Closed-walk bounds for the Γ-matrix Kitaev model on a five-coordinated tetragonal net, K = (1, 1)

Spins 3/2, each with five anticommuting Hermitian matrices Γ that square to 1, sit on an infinite five-coordinated tetragonal net. Its 3D cell has two sites (A1, A2), and A2(0,0,1) is A2 shifted by (0,0,1) cells. Each cell's five bonds form two symmetry classes:
class 1, K₁ = 1: A1–A2(0,0,1) (making dimers)
class 2, K₂ = 1: A1–A2, A1–A2(−1,0,0), A1–A2(0,1,0), A1–A2(−1,1,0) (making sheets)
A site uses a different Γ for each of its bonds in H = Σ K ΓᵢΓⱼ. Bound the ground-state energy per site, e, without assuming a flux sector.

Bounds are rounded outwards (lower ones down, upper ones up), and any percentage after “over” down. Gaps come from the printed bounds.

Kitaev's mapping turns H into free Majorana fermions with conserved bond signs uᵢⱼ = −uⱼᵢ = ±1. For the best signs, e = −⟨|ε|⟩/2, averaged over the eigenvalues ε of Mᵢⱼ = iKuᵢⱼ. Row sums show |ε| ≤ 5. The moments μₙ = ⟨εⁿ⟩ count closed walks, and odd loops cancel against their reverses. Let w₁, w₂, w₃, w₄, w₅ be the mean product of iu around these loops, from −1 (π flux) to 1:
w₁: A1–A2–A1(1,0,0)–A2(0,1,0), two squares a cell
w₂: A1–A2–A1(1,−1,0)–A2(1,0,0)–A1(1,0,0)–A2(0,1,0), four hexagons a cell
w₃: A1–A2–A1(1,0,0)–A2(1,0,1)–A1(1,0,1)–A2(0,0,1), four hexagons a cell
w₄: A1–A2(0,1,0)–A1(1,0,0)–A2(1,0,1)–A1(1,0,1)–A2(0,0,1), four hexagons a cell
w₅: A1–A2–A1(1,−1,0)–A2(1,−1,1)–A1(1,−1,1)–A2(0,0,1), two hexagons a cell
With ΣK² = 5 at A1,
  μ₂ = 5
  μ₄ = 45 + 8w₁
  μ₆ = 485 + 192w₁ + 24w₂ + 24w₃ + 24w₄ + 12w₅
  μ₈ = 5733 + 3584w₁ + 800w₂ + 768w₃ + 768w₄ + 384w₅ + 624v
where −1 ≤ v ≤ 1 averages the 74 further loops a cell that 8 steps can trace.

Cauchy–Schwarz gives e ≥ −√μ₂/2 ≥ −1.1181. An even polynomial that touches t = |ε| from above at 2 and 4 uses more:
  2816 + 1200t² − 48t⁴ + t⁶ − 3456t = (t − 2)²(t − 4)²(44 + 12t + t²) ≥ 0.
Averaging gives 3456⟨|ε|⟩ ≤ 7141 − 192w₁ + 24w₂ + 24w₃ + 24w₄ + 12w₅, which is at most 7417, at w₁ = −1, w₂ = 1, w₃ = 1, w₄ = 1 and w₅ = 1. So e ≥ −7417/6912 > −1.0731.

For a trial sector, take u = 1 along each bond as listed, but −1 on A1–A2, repeated in every cell. Then w₁ = −1, w₂ = 1, w₃ = 1, w₄ = −1 and w₅ = 1, and this sector has μ₄ = 37 and μ₆ = 329. Hölder's inequality gives e ≤ −√(μ₂³/μ₄)/2 ≤ −0.9190, and polynomials under |ε| of degree 8 and 32 give −1.0004 and −1.0372. An uncertified band sum is −1.0386.

Any even polynomial above |ε| on [0, 5] bounds e from below once every loop is given its worst flux. A linear program picks one of each degree, and Sturm's theorem checks it. The last two columns describe the uncertified optimum, and like the gap they use the loop relations.
degree | loop types | e ≥ | with loop relations | relative gap to −1.0372 | touches at t | w₁, w₂, w₃, w₄
2 | 0 | −1.1181 | −1.1181 | 7.8% | 2.2 | –
4 | 1 | −1.0911 | −1.0911 | 5.2% | 2.1, 5.0 | −1
6 | 5 | −1.0710 | −1.0541 | 1.6% | 1.5, 3.1 | −1, 1, 1, −1
8 | 13 | −1.0710 | −1.0510 | 1.3% | 1.5, 3.0, 5.0 | −1, 1, −1, 1
10 | 86 | −1.0710 | −1.0446 | 0.71% | 1.3, 2.6, 3.5 | −0.98, 1, 1, −0.98
Loops of types 1 and 3 merge into one of type 4, whose sign is their product. That relation requires −w₁ + w₃ + w₄ ≤ 1. Without the relations, the optimum at degree 6 has w₁ = −1, w₃ = 1 and w₄ = 1, which makes the left side 3.

The best lower bound is the table's entry for degree 10 with loop relations, from a separate polynomial that isn't printed. So −1.0446 ≤ e ≤ −1.0372. At degree 10 with the loop relations, w₁ ≥ −0.59 would force e ≥ −1.0369, so over 79% of those squares have π flux; and w₂ ≤ 0.38 would force e ≥ −1.0369, so over 69% of those hexagons have zero flux. The 0.0074 between the bounds is too wide for this energy argument to fix the sign of w₃. Only w₁, w₂ and w₃ were tested in this way.